Replacing the long-range repulsion in the cation of divinyl ketone by a short-range lower bound

The neutral parent is C₅H₆O, with the SMILES C=CC(=O)C=C. Its six heavy atoms, numbered in that order, have one π orbital each, and the five bonds are 1–2–3–4, 5–6 and 3–5. The Hamiltonian is H = −t Σ hᵢⱼ + Σ εᵢnᵢ + U Σ nᵢ↑nᵢ↓ + Σ Vᵢⱼ(nᵢ − 1)(nⱼ − 1), where hᵢⱼ = Σσ (c†ᵢσ cⱼσ + h.c.) hops along a bond. Here t = 2.4 eV and U = 11.13 eV. The site energy εᵢ is −4 eV on oxygen 4, and 0 elsewhere. The geometry is idealized as flat, with bonds of 1.4 Å and 120° angles; 1–2–3–5 and 2–3–5–6 are trans. The last sum has each pair of atoms once. At r Å apart, Vᵢⱼ is the Mataga–Nishimoto form U/(1 + Ur/14.4) rounded to 0.01 eV, which at the shortest distances gives 5.35 eV at 1.40 Å, 3.87 eV at 2.425 Å and 3.52 eV at 2.80 Å.

E₀ is the lowest energy of this finite Pariser–Parr–Pople model with five π electrons. How much of the repulsion can a short-range model keep, while staying below it as an operator?

Bounds are rounded outwards (lower ones down, upper ones up), and the uniform repulsion W is rounded down. Errors come from the printed numbers.

Up to one-body terms the repulsion is ½Σᵢⱼ Vᵢⱼnᵢnⱼ, with Vᵢᵢ = U. Its rows for inequivalent atoms are:
atom 1: 11.13, 5.35, 3.87, 3.52, 2.88, 2.34
atom 2: 5.35, 11.13, 5.35, 3.87, 3.87, 2.88
atom 3: 3.87, 5.35, 11.13, 5.35, 5.35, 3.87
atom 4: 3.52, 3.87, 5.35, 11.13, 3.87, 3.52

Put xᵢ = nᵢ − ρᵢ, with ρ = (0.73, 0.89, 0.74, 1.02, 0.89, 0.73) rounded from the symmetry-averaged density of H's numerical ground state, so that Σxᵢ = 0; all eigenvalues below are on such neutral vectors. If V − W is positive semidefinite on them, dropping ½x·(V − W)x can only lower the energy. This is Onsager's argument, and it leaves the repulsion W and a one-body potential. The simpler model's ground state, tried in the full H, also gives an upper bound. A uniform on-site W can be as large as V's least eigenvalue, 4.735 eV, whose charge pattern is (0.21, −0.41, 0.70, −0.31, −0.41, 0.21). With W = 4.73 eV, the dropped term's mean in H's numerical ground state is spread over V's eigenvectors as follows.

eigenvalue v | ⟨x²⟩ along it | ½(v − 4.73)⟨x²⟩
4.735 | 0.5644 | 0.001
5.439 | 0.5235 | 0.186
6.699 | 0.3868 | 0.381
7.753 | 0.1857 | 0.281
10.611 | 0.1798 | 0.529

A small semidefinite program then chooses, for each of two ranges, a W that is positive semidefinite on neutral vectors and makes that mean nearly least, and V − W ⪰ 0 is checked exactly after rounding. The table has one entry of each symmetry class where some W isn't 0.

atom or pair | V | W on-site | W up to one bond
1 | 11.13 | 6.86 | 8.78
2 | 11.13 | 4.09 | 7.25
3 | 11.13 | 4.64 | 5.60
4 | 11.13 | 4.15 | 6.34
1–2 | 5.35 | 0 | 2.47
2–3 | 5.35 | 0 | 0.71
3–4 | 5.35 | 0 | 0.40

Each interacting model's energy is certified by Cholesky factorization in every spin sector, in about 0.07 s. The best determinant found gives −13.705 eV, which is 1.070 eV above the last row's upper bound. Errors are measured from that bound, as shares of this correlation energy.

W | largest eigenvalue of V − W | dropped term's mean in H's state | Σ⟨nᵢ↑nᵢ↓⟩ in the simpler model | E₀ ≥ | E₀ ≤ | lower bound's error
none (Hartree) | 10.61 | 5.729 | 1.15 | −21.878 | −12.602 | 664%
uniform on-site | 5.88 | 1.378 | 0.62 | −16.260 | −14.646 | 139%
on-site | 5.10 | 1.064 | 0.61 | −15.932 | −14.664 | 108%
up to one bond | 0.78 | 0.156 | 0.55 | −14.936 | −14.771 | 15%
all of V | 0.00 | 0.000 | 0.54 | −14.776 | −14.775 | –

Cutting V off in the fluctuations x, while keeping the one-body potential, isn't safe. Taking U alone or U and the bonds' Vᵢⱼ as W leaves least eigenvalues of −6.40 and −6.45 eV in V − W, and gives energies of about −10.961 and −14.407 eV, both above E₀.